Frustrating spins 1/2 on an 8-site fragment of the triangular lattice

All 8 sites have spin s = 1/2. H = Σ J Sᵢ·Sⱼ over 11 bonds:
J = 1 on 1–2, 1–4, 2–3, 3–5, 4–6, 6–7, 6–8
J = x on 2–4, 2–5, 4–5, 7–8
As x rises from 0, bound the first point x* at which the ground state's total spin changes.

Bounds are rounded outwards (lower ones down, upper ones up), and the intercepts and slopes of the states' lines are rounded up. Percentages come from the printed bounds.

Write H = A + xB. For x ≤ 0, Lieb–Mattis applies to the sublattices {1,3,6} and {2,4,5,7,8}, of spins 3×1/2 = 3/2 and 5×1/2 = 5/2, so S = 1. Let E be the lowest energy with S = 1, and F that of the other 4 sectors. Certified diagonalization (<0.1 s) gives, at x = 0:
S | multiplets | energy ≥ | slope ⟨B⟩ ≤
0 | 14 | −2.894 | 0.698
1 | 28 | −3.096 | 0.805
2 | 20 | −2.102 | 0.708
3 | 7 | −0.367 | 0.852
4 | 1 | 1.749 | 1.001

Split B into solvable pieces, with S(…) summing spins:
  0.5 S(2,4,5)² ≥ 0.5×(1/2)×(3/2) = 0.375
  S₇·S₈ ≥ −(1/2)×(1/2 + 1) = −0.75
Subtract the squares' s(s+1) terms, 1.5×0.75 = 1.125. So B ≥ 0.375 − 0.75 − 1.125 = −1.5. By Weyl, F ≥ −2.894 − 1.5x while E's state at x = 0 gives E ≤ −3.095 + 0.805x, so x* ≥ 0.201/2.305 ≥ 0.0872.

E and F are concave, so they lie above their chords and below their states' lines ⟨A⟩ + x⟨B⟩. The spin holds while one of E's lines is under F's chords, and has changed once one of F's lines is under E's chords. A coarse scan first finds the spin changed at x = 1, so start there.
x = 1: E ≥ −2.89 with line −1.543 − 1.345x, and F ≥ −3.14 (S = 0) with line −2.04 − 1.098x.
  −3.095 + 0.805x minus F's chord is −0.201 at 0 and 0.85 at 1, so x* ≥ 1×0.201/1.051 ≥ 0.19.
  −2.04 − 1.098x minus E's chord is 1.056 at 0 and −0.248 at 1, so x* ≤ 1×1.056/1.304 ≤ 0.81.
x = 0.5: E ≥ −2.745 with line −2.988 + 0.487x, and F ≥ −2.708 (S = 0) with line −2.4 − 0.613x.
  [0, 0.5] is safe: at worst, at 0.5, −2.744 < −2.708.
  −2.988 + 0.487x minus F's chord is −0.0365 at 0.5 and 0.639 at 1, so x* ≥ 0.5 + 0.5×0.0365/0.6755 ≥ 0.527.
  −2.4 − 0.613x minus E's chord is 0.0385 at 0.5 and −0.123 at 1, so x* ≤ 0.5 + 0.5×0.0385/0.1615 ≤ 0.620.
x = 0.65: E ≥ −2.708 with line −2.676 − 0.046x, and F ≥ −2.811 (S = 0) with line −2.314 − 0.763x.
  −2.988 + 0.487x minus F's chord is −0.0365 at 0.5 and 0.13955 at 0.65, so x* ≥ 0.5 + 0.15×0.0365/0.17605 ≥ 0.531.
  −2.4 − 0.613x minus E's chord is 0.0385 at 0.5 and −0.09045 at 0.65, so x* ≤ 0.5 + 0.15×0.0385/0.12895 ≤ 0.545.
x = 0.54: E ≥ −2.7271 with line −2.9353 + 0.3858x, and F ≥ −2.7329 (S = 0) with line −2.3807 − 0.652x.
  −2.9353 + 0.3858x minus F's chord is −0.0344 at 0.5 and 0.005932 at 0.54, so x* ≥ 0.5 + 0.04×0.0344/0.040332 ≥ 0.5341.
  −2.3807 − 0.652x minus E's chord is 0.0383 at 0.5 and −0.00568 at 0.54, so x* ≤ 0.5 + 0.04×0.0383/0.04398 ≤ 0.5349.

So 0.5341 ≤ x* ≤ 0.5349. The width is 0.15% of the lower end, and Weyl's bound reached 16% of that end. To first order in x, S = 0 would cross at (−2.894 + 3.096)/(0.805 − 0.698) ≈ 1.89. Classical spins start to cant near 0.167. Further diagonalization finds a ground state with S = 0 at x = 0.536, 1, 1.5, 2, 3, 5 and 10.